Enclosing the natural occupation numbers of picolinic acid

Picolinic acid, C₆H₅NO₂, has the SMILES OC(=O)c1ccccn1, whose order numbers its heavy atoms. It is held planar, with these (y, z) in Å: O1 (1.19, 2.69), C2 (−0.02, 2.09), O3 (−1.07, 2.71), C4 (0.05, 0.59), C5 (−1.16, −0.12), C6 (−1.10, −1.51), C7 (0.15, −2.13), C8 (1.29, −1.33), N9 (1.26, 0.01), H on O1 (1.00, 3.65). The other hydrogens lie on the outer bisectors, with C–H = 1.09 Å. Ĥ is the Coulomb Hamiltonian of 8 of its 10 valence π electrons (56 electrons in all are frozen) in 8 orbitals: π₂² π₃² π₄² π₅² of Hartree–Fock (RHF) in 6-31G, and the 4 virtual π combinations closest to the STO-3G space. Its rounded integrals define a finite-basis problem, not the continuum one. Energies are in mEh, with totals counted from E(RHF) = −434.110 Eh. The Fock levels are π₂ −557 (22% on N9), π₃ −484 (48% on O3), π₄ −399 (37% on C6), π₅ −369, π₆ 133 (20% on C2), π₇ 190 (31% on C8), π₈ 277 (36% on C2) and π₉ 429 (19% on C4). Percentages are uncertified weights of orbitals on atoms and, below, of vectors in excitations i → a of the RHF determinant (only the largest are listed).

ψ is the lowest of 1764 ¹A′ states (in Cs), and n₁ ≥ … ≥ n₈ are the eigenvalues of its spin-summed one-electron density matrix. Given sharp floors L under its energy and β under the next level, bound them from the energies E and occupations of trial states φ: configuration interaction truncated by excitation rank. Bounds are rounded outwards. Widths are taken from the printed bounds; other table entries, intermediate steps and diagnostics use unrounded values.

As an exception, sums of occupations come from their rounded bounds. The margin (±) from Weyl's inequality is rounded up.

The second ¹A′ level (24% π₅ → π₆), rounded down, is β = 144. A verified Cholesky factorization of Ĥ − β plus a rank-one term proves that only ψ lies below it (this step needs the whole matrix, and is not timed below). A converged Temple bound gives L ≈ −86.2883. By Eckart, the angle between φ and ψ has sin²θ ≤ (E − L)/(β − L). Half of any orbital's occupation is a probability, sin²α, and no measurement separates two states by more than their angle, so α moves by at most θ. By min–max this holds for each n_k.

CISD lies 6.6572 above L, so θ ≤ arcsin √(6.6572/230.288) ≈ 0.1709. Its n₅ = 0.0724 has α = 0.1914, so ψ's lies between 2 sin²(0.1914 − θ) and 2 sin²(0.1914 + θ), in [0.0008, 0.2513]. Its n₄ = 1.9297 has α = 1.3822, so ψ's lies between 2 sin²(1.3822 − θ) and 2 sin²(1.3822 + θ), in [1.752, 2]. Weyl's inequality with the trace distance gives only n₅ = 0.0724 ± 0.341, which does not even prove it positive. The last column divides by the uncertified true n₅ = 0.0907.
φ | dimension | ms to find φ | E − L | θ ≤ | true θ (uncertified) | n₄ of φ | of ψ | n₅ of φ | of ψ | width/n₅
RHF | 1 | <0.1 | 86.3 | 0.659 | 0.34 | 2 | [1.250, 2] | 0 | [0, 0.750] | 8.3
CISD | 153 | 1 | 6.66 | 0.171 | 0.076 | 1.9297 | [1.752, 2] | 0.0724 | [0.0008, 0.2513] | 2.8
CISDT | 569 | 18 | 5.48 | 0.155 | 0.066 | 1.9262 | [1.767, 1.998] | 0.0759 | [0.003, 0.237] | 2.6
CISDTQ | 1195 | 150 | 0.158 | 0.0263 | 0.0085 | 1.9125 | [1.889, 1.933] | 0.0901 | [0.069, 0.114] | 0.50
CISDTQ5 | 1611 | 350 | 0.110 | 0.0219 | 0.0069 | 1.9123 | [1.893, 1.930] | 0.0903 | [0.073, 0.110] | 0.41
CISDTQ56 | 1747 | 420 | 0.000796 | 0.00186 | 0.00049 | 1.9119 | [1.9103, 1.9134] | 0.0907 | [0.0891, 0.0923] | 0.035

With CISDTQ56's θ ≤ 0.00186:
occupation | φ's natural orbital | in φ | α | in ψ
n₁ | 61% π₃ | 1.9743 | 1.4573 | [1.9734, 1.9752]
n₂ | 59% π₂ | 1.9604 | 1.4297 | [1.9593, 1.9615]
n₃ | 97% π₅ | 1.9170 | 1.3656 | [1.9154, 1.9185]
n₄ | 94% π₄ | 1.9119 | 1.3593 | [1.9103, 1.9134]
n₅ | 59% π₆ | 0.0907 | 0.2146 | [0.0891, 0.0923]
n₆ | 64% π₇ | 0.0830 | 0.2051 | [0.0814, 0.0845]
n₇ | 46% π₈ | 0.0368 | 0.1360 | [0.0357, 0.0378]
n₈ | 55% π₉ | 0.0259 | 0.1142 | [0.0251, 0.0268]

The weak occupations, from n₅ on, add up to [0.231, 0.242], while 8 less the others gives [0.231, 0.242]. Between 0.02 and 1.98, a common rule for choosing active orbitals, lie n₁ to n₈, and provably no others. Lowering L by 0.1 would widen n₅ to [0.074, 0.109], by 1 to [0.043, 0.154] and by 10 to [0.0001, 0.3327].